Ground-state phase diagram of the 3-state Potts model on the compressed body-centred tetragonal lattice

The infinite compressed body-centred tetragonal lattice consists of the integer points (x, y, z) with all three coordinates even or all odd, with metric R² = 2x² + 2y² + z². Each site has one of 3 colours s, and H = Σ J δ(sᵢ, sⱼ), counting each pair once, with couplings labelled by symmetry class.

class | R² | example | pairs per site
1 | 4 | (0,0,0) to (0,0,2) | 1
2 | 5 | (0,0,0) to (1,1,1) | 4
3 | 8 | (0,0,0) to (2,0,0) | 2

Bound the ground-state energy per site, E₀, for all real J₁, J₂ and J₃.

With spatial averages P = ⟨δ(sᵢ, sⱼ)⟩, the energy per site is E = J₁P₁ + 4J₂P₂ + 2J₃P₃. An inequality that holds in every state of a small cluster can be averaged over all the cluster's symmetry images. That makes it a linear constraint on these moments in any configuration, periodic or not. Below, a, b, c, … are the values on a cluster's sites, in order, and brackets give the classes of their pairs.

On the triangle a (0,0,0), b (2,0,0), c (1,1,1) [ac, bc in class 2; ab in 3], weights 1, 1, −1 give ⟨Σ N²⟩ = 3 − 4P₂ + 2P₃ ≥ 1, or L₁ = 1 − 2P₂ + P₃ ≥ 0. Here N is the total weight of the sites of one colour, and 3 integers with a given sum have the least Σ N² when as equal as possible.
On the triangle a (0,0,0), b (1,1,1), c (0,0,2) [ac in 1; ab, bc in 2], weights 1, −1, 1 give ⟨Σ N²⟩ = 3 + 2P₁ − 4P₂ ≥ 1, or L₂ = 1 + P₁ − 2P₂ ≥ 0.
On the tetrahedron a (0,0,0), b (2,0,0), c (1,−1,1), d (1,1,1) [ac, ad, bc, bd in 2; ab, cd in 3], unit weights give ⟨Σ N²⟩ = 4 + 8P₂ + 4P₃ ≥ 4+1+1, or L₃ = −1 + 4P₂ + 2P₃ ≥ 0.
On the tetrahedron a (1,1,−1), b (0,0,0), c (2,0,0), d (1,1,1) [ad in 1; ab, ac, bd, cd in 2; bc in 3], unit weights give ⟨Σ N²⟩ = 4 + 2P₁ + 8P₂ + 2P₃ ≥ 4+1+1, or L₄ = −1 + P₁ + 4P₂ + P₃ ≥ 0.

These, with the obvious P₁ ≥ 0, 1 − P₁ ≥ 0, P₂ ≥ 0, P₃ ≥ 0 and 1 − P₃ ≥ 0, enclose a polytope with 10 vertices. As E is linear, its least value at a vertex bounds E₀ from below.

vertex | k with Lₖ = 0 | P₁ | P₂ | P₃ | E
I | 1, 2 | 1 | 1 | 1 | J₁ + 4J₂ + 2J₃
II | 1 | 1 | 1/2 | 0 | J₁ + 2J₂
III | – | 1 | 0 | 1 | J₁ + 2J₃
IV | 3 | 1 | 0 | 1/2 | J₁ + J₃
V | 3, 4 | 0 | 1/4 | 0 | J₂
VI | 4 | 0 | 0 | 1 | 2J₃
VII | 3 | 1 | 1/4 | 0 | J₁ + J₂
VIII | 3, 4 | 1/2 | 0 | 1/2 | (J₁ + 2J₃)/2
IX | 2 | 0 | 1/2 | 1 | 2J₂ + 2J₃
X | 1, 2 | 0 | 1/2 | 0 | 2J₂

Periodic structures realize these:
I: colour 1 everywhere.
II: colour 1 where x − y ≡ 0 mod 4; otherwise colour 2 (2-site cell).
III: colour 1 where x ≡ 0 mod 2; otherwise colour 2 (2-site cell).
IV: colour 1 where y ≡ 0 mod 3; colour 2 for 1; otherwise colour 3 (3-site cell).
V: colour 1 where x + y + z ≡ 0 mod 3; colour 2 for 1; otherwise colour 3 (3-site cell).
VI: colour 1 where z ≡ 0 mod 3; colour 2 for 2; otherwise colour 3 (3-site cell).
VII: colour 1 at (0,0,0); colour 2 at (1,1,1); otherwise colour 3, with periods (0,0,2), (2,2,0), (2,−2,0) (4-site cell).
VIII: colour 1 where x + y + z ≡ 0 mod 4; colour 2 for 2; otherwise colour 3 (4-site cell).
IX: colour 1 where z ≡ 0, 1 mod 4; otherwise colour 2 (4-site cell).
X: colour 1 where x + y + z ≡ 0, 1 mod 4; otherwise colour 2 (4-site cell).

As all 10 are realized, the bound is always exact. A realized vertex is a ground state wherever no adjacent vertex (in brackets) is lower, for example:
IV: J₃ ≥ 0 (III), J₂ ≥ J₃ (VII), J₁ ≤ 0 (VIII).
V: 2J₃ ≥ J₂ (VI), J₁ ≥ 0 (VII), J₁ + 2J₃ ≥ 2J₂ (VIII), J₂ ≥ 0 (X).
VI: J₁ ≥ 0 (III), J₂ ≥ 2J₃ (V), J₁ ≥ 2J₃ (VIII), J₂ ≥ 0 (IX).
VII: J₂ ≥ 0 (II), J₃ ≥ J₂ (IV), J₁ ≤ 0 (V).
VIII: J₁ ≥ 0 (IV), 2J₂ ≥ J₁ + 2J₃ (V), 2J₃ ≥ J₁ (VI).
IX: J₁ + 2J₂ ≥ 0 (I), J₂ ≤ 0 (VI), J₃ ≤ 0 (X).
X: J₁ + 2J₂ + 2J₃ ≥ 0 (I), J₁ ≥ 0 (II), J₂ ≤ 0 (V), J₃ ≥ 0 (IX).

The last table starts from the box in which each moment has its own range, and admits the Lₖ by cluster size. It counts the region's vertices and those that a structure realizes. The searches whose results were kept took 0.4 s.

inequalities | vertices | realized | relative volume
none | 8 | 3 | 1.68
up to 3 sites | 8 | 6 | 1.12
up to 4 sites | 10 | 10 | 1.00